Free energy of a spin-1 Heisenberg cluster of seven sites

Quantum spins a, b, c, d, e, f, g of size 1 have H = ΣJ S·S′ = a·b + b·c + b·f + b·g − (a·e + a·g + c·d + d·e + d·f). With ħ and Boltzmann's constant 1, bound F = −T ln Z at T = 3.

Bounds are rounded outwards (lower ones down, upper ones up), and the gaps between them come from the printed numbers.

There are 3⁷ = 2187 states. With X = S(S + 1) = 2, the means mₙ of Hⁿ over them are m₁ = 0, m₂ = ΣJ²XX′/3 = (4×2² + 5×2²)/3 = 12 and, with one triangle, abg, m₃ = (2/3)ΣΠ(JX) − ΣJ³XX′/6 = (2/3)(−8) − (−4)/6 = −14/3. Exact integer traces give the next ones as 3560/9, −13510/27, 535904/27, −1306942/27.

Adding angular momenta, b·(a + c + f + g) ≥ −5, −a·(e + g) ≥ −2 and −d·(c + e + f) ≥ −3, so H ≥ −10. Likewise b·(a + c + f + g) ≤ 4, −a·(e + g) ≤ 3 and −d·(c + e + f) ≤ 4, so H ≤ 11.

Z/2187 is the mean over the spectrum of φ(x) = exp(−(1/3)x), whose derivatives alternate in sign. A Gauss, Radau or Lobatto rule replaces the spectrum by a few weighted nodes with the same first K moments. It fixes none, one or both of those two ends as nodes, and the others are the roots of an orthogonal polynomial. By Hermite's remainder it overestimates Z if it has a node at −10, and otherwise underestimates it.
K = 2: Radau gives (3/28) φ(−10) + (25/28) φ(6/5) ≈ 3.003 + 0.599, so F ≥ −26.916.
   Radau gives (121/133) φ(−12/11) + (12/133) φ(11) ≈ 1.309 + 0.002, so F ≤ −23.883.
K = 3: Lobatto gives 0.064947 φ(−10) + 0.88977 φ(25/147) + 0.045286 φ(11) ≈ 1.8206 + 0.8407 + 0.0012, so F ≥ −26.009.
   Gauss, from the roots of 18x² + 7x − 216, gives 0.4720 φ(−3.664) + 0.5280 φ(3.275) ≈ 1.601 + 0.177, so F ≤ −24.797.
K = 4: Radau, from the roots of 2271x² − 4736x − 20509, gives 0.02655 φ(−10) + 0.6045 φ(−2.138) + 0.3689 φ(4.224) ≈ 0.744 + 1.233 + 0.090, so F ≥ −25.250.
   Radau, from the roots of 6117x² + 14741x − 59918, gives 0.34148 φ(−4.5586) + 0.6425 φ(2.149) + 0.01601 φ(11) ≈ 1.5606 + 0.3139 + 0.0004, so F ≤ −24.956.
K = 5: Lobatto, from the roots of 909837x² − 224415x − 8501098, gives 0.018842 φ(−10) + 0.49014 φ(−2.936) + 0.48274 φ(3.183) + 0.0082778 φ(11) ≈ 0.528 + 1.304 + 0.167 + 0.0002, so F ≥ −25.150.
   Gauss, from the roots of x³ + 1.16338x² − 32.5105x − 9.29389, gives 0.15504 φ(−6.1804) + 0.63045 φ(−0.28370) + 0.21451 φ(5.3007) ≈ 1.2166 + 0.6930 + 0.0367, so F ≤ −25.068.
K = 6: Radau, from the roots of x³ − 2.662x² − 24.53x + 25.25, gives 0.01141 φ(−10) + 0.2876 φ(−4.337) + 0.5658 φ(0.9649) + 0.1352 φ(6.034) ≈ 0.320 + 1.221 + 0.410 + 0.018, so F ≥ −25.104.
   Radau, from the roots of x³ + 3.8112x² − 26.130x − 35.231, gives 0.10379 φ(−6.8687) + 0.57325 φ(−1.2037) + 0.3190 φ(4.261) + 0.003973 φ(11) ≈ 1.0245 + 0.8562 + 0.0771 + 0.0001, so F ≤ −25.086.

Twenty traces took 4 s. Gaps are relative to −T ln 2187 − F, which is 2.03 at the last row's midpoint.
K | F ≥ | F ≤ | gap
6 | −25.104 | −25.086 | 0.89%
7 | −25.0983 | −25.0947 | 0.18%
8 | −25.09647 | −25.09585 | 0.031%
9 | −25.096291 | −25.096193 | 0.0048%
10 | −25.096241 | −25.096225 | 0.00079%
11 | −25.0962361 | −25.0962341 | 9.9×10⁻⁵%
For the lower bound at K = 6, the bond-by-bond floor −13 gives −25.115, and the floor −9.89 from a certified diagonalization gives −25.104.

The susceptibility has χT = tr M²e^(−H/T)/Z, with M = ΣSᶻ. The same rules bound that trace, on the spectrum weighted by M², and it is divided by the opposite bound on Z. The mean of M² over all states is ΣX/3 = 14/3, that of M²H is (2/9)ΣJXX′ = −8/9, and higher powers of H give 532/9, −2044/27, 177740/81, −1550636/243. With K = 12:
T | F ≥ | F ≤ | χT ≥ | χT ≤
12 | −92.788 | −92.787 | 4.753 | 4.754
6 | −47.156 | −47.155 | 4.877 | 4.878
3 | −25.097 | −25.096 | 5.291 | 5.292
3/2 | −15.385 | −15.383 | 6.723 | 6.726
3/4 | −11.95 | −11.91 | 8.67 | 9.17